Closed-walk bounds for the Γ-matrix Kitaev model on a bond-depleted square lattice, K = (3, 1, 2)

Spins 3/2, each with five anticommuting Hermitian matrices Γ that square to 1, sit on an infinite square lattice with 1/6 of its bonds removed. Its 2D cell has three sites (A, B1, B2), and B1(1,0) is B1 shifted by (1,0) cells. Each cell's five bonds form three symmetry classes:
class 1, K₁ = 3: A–B1, A–B2 (making three-site paths)
class 2, K₂ = 1: A–B1(1,0), A–B2(−1,0) (making three-site paths)
class 3, K₃ = 2: B1–B2(−1,1) (making dimers)
A site uses a different Γ for each of its bonds in H = Σ K ΓᵢΓⱼ. Bound the ground-state energy per site, e, without assuming a flux sector.

Bounds are rounded outwards (lower ones down, upper ones up), and any percentage after “over” down. Gaps come from the printed bounds.

Kitaev's mapping turns H into free Majorana fermions with conserved bond signs uᵢⱼ = −uⱼᵢ = ±1. For the best signs, e = −⟨|ε|⟩/2, averaged over the eigenvalues ε of Mᵢⱼ = iKuᵢⱼ. Row sums show |ε| ≤ 8. The moments μₙ = ⟨εⁿ⟩ count closed walks, and odd loops cancel against their reverses. Let w₁, w₂ be the mean product of iu around these loops, from −1 (π flux) to 1:
w₁: A–B2–A(1,0)–B1(1,0), one square a cell
w₂: A–B1–B2(−1,1)–A(0,1)–B2(0,1)–B1(1,0), one hexagon a cell
With ΣK² = 20 at A and 14 at B1,
  μ₂ = 16
  μ₄ = 408 + 24w₁
  μ₆ = 11744 + 1728w₁ + 144w₂
  μ₈ = 360896 + 89376w₁ + 13056w₂ + 4704v
where −1 ≤ v ≤ 1 averages the five further loops a cell that 8 steps can trace.

Cauchy–Schwarz gives e ≥ −√μ₂/2 ≥ −2.0000. An even polynomial that touches t = |ε| from above at 5/2 and 5 uses more:
  171875 + 46875t² − 1200t⁴ + 16t⁶ − 168750t = (2t − 5)²(t − 5)²(275 + 60t + 4t²) ≥ 0.
Averaging gives 168750⟨|ε|⟩ ≤ 620179 − 1152w₁ + 2304w₂, which is at most 623635, at w₁ = −1 and w₂ = 1. So e ≥ −124727/67500 > −1.8479.

For a trial sector, take u = 1 along each bond as listed, but −1 on A–B2(−1,0) and A(0,1)–B1(1,1), repeated by (1,0) and (1,−2). Then w₁ = −1 and w₂ = 1, and this sector has μ₄ = 384 and μ₆ = 10160. Hölder's inequality gives e ≤ −√(μ₂³/μ₄)/2 ≤ −1.6329, and polynomials under |ε| of degree 8, 12 and 60 give −1.7314, −1.7763 and −1.8056. An uncertified band sum is −1.8061.

Any even polynomial above |ε| on [0, 8] bounds e from below once every loop is given its worst flux. A linear program picks one of each degree, and Sturm's theorem checks it. An entry keeps the bound of an earlier polynomial, of the same or a lower degree, where that is higher. The last two columns describe the uncertified optimum, and like the gap they use the loop relations.
degree | loop types | e ≥ | with loop relations | relative gap to −1.8056 | touches at t | w₁, w₂
2 | 0 | −2.0000 | −2.0000 | 11% | 4.0 | –
4 | 1 | −1.9402 | −1.9402 | 7.5% | 3.7, 8.0 | −1
6 | 2 | −1.8432 | −1.8432 | 2.1% | 2.1, 5.2 | −1, 1
8 | 5 | −1.8376 | −1.8359 | 1.7% | 1.9, 5.1, 8.0 | −1, 1
10 | 13 | −1.8205 | −1.8155 | 0.55% | 1.5, 4.2, 5.5 | −0.92, 1
12 | 36 | −1.8185 | −1.8140 | 0.47% | 1.4, 4.0, 5.4, 8.0 | −1, 1
14 | 105 | −1.8167 | −1.8118 | 0.34% | 1.3, 3.7, 5.0, 5.6 | −0.99, 1
The 6896 loop relations at degree 14 are among the linear inequalities that follow when two loops' signs fix that of a third.

The best lower bound is the table's entry for degree 14 with loop relations, from a separate polynomial that isn't printed. So −1.8118 ≤ e ≤ −1.8056. At degree 14 with the loop relations, w₁ ≥ −0.66 would force e ≥ −1.8054, so over 83% of those squares have π flux; and w₂ ≤ 0.49 would force e ≥ −1.8054, so over 74% of those hexagons have zero flux.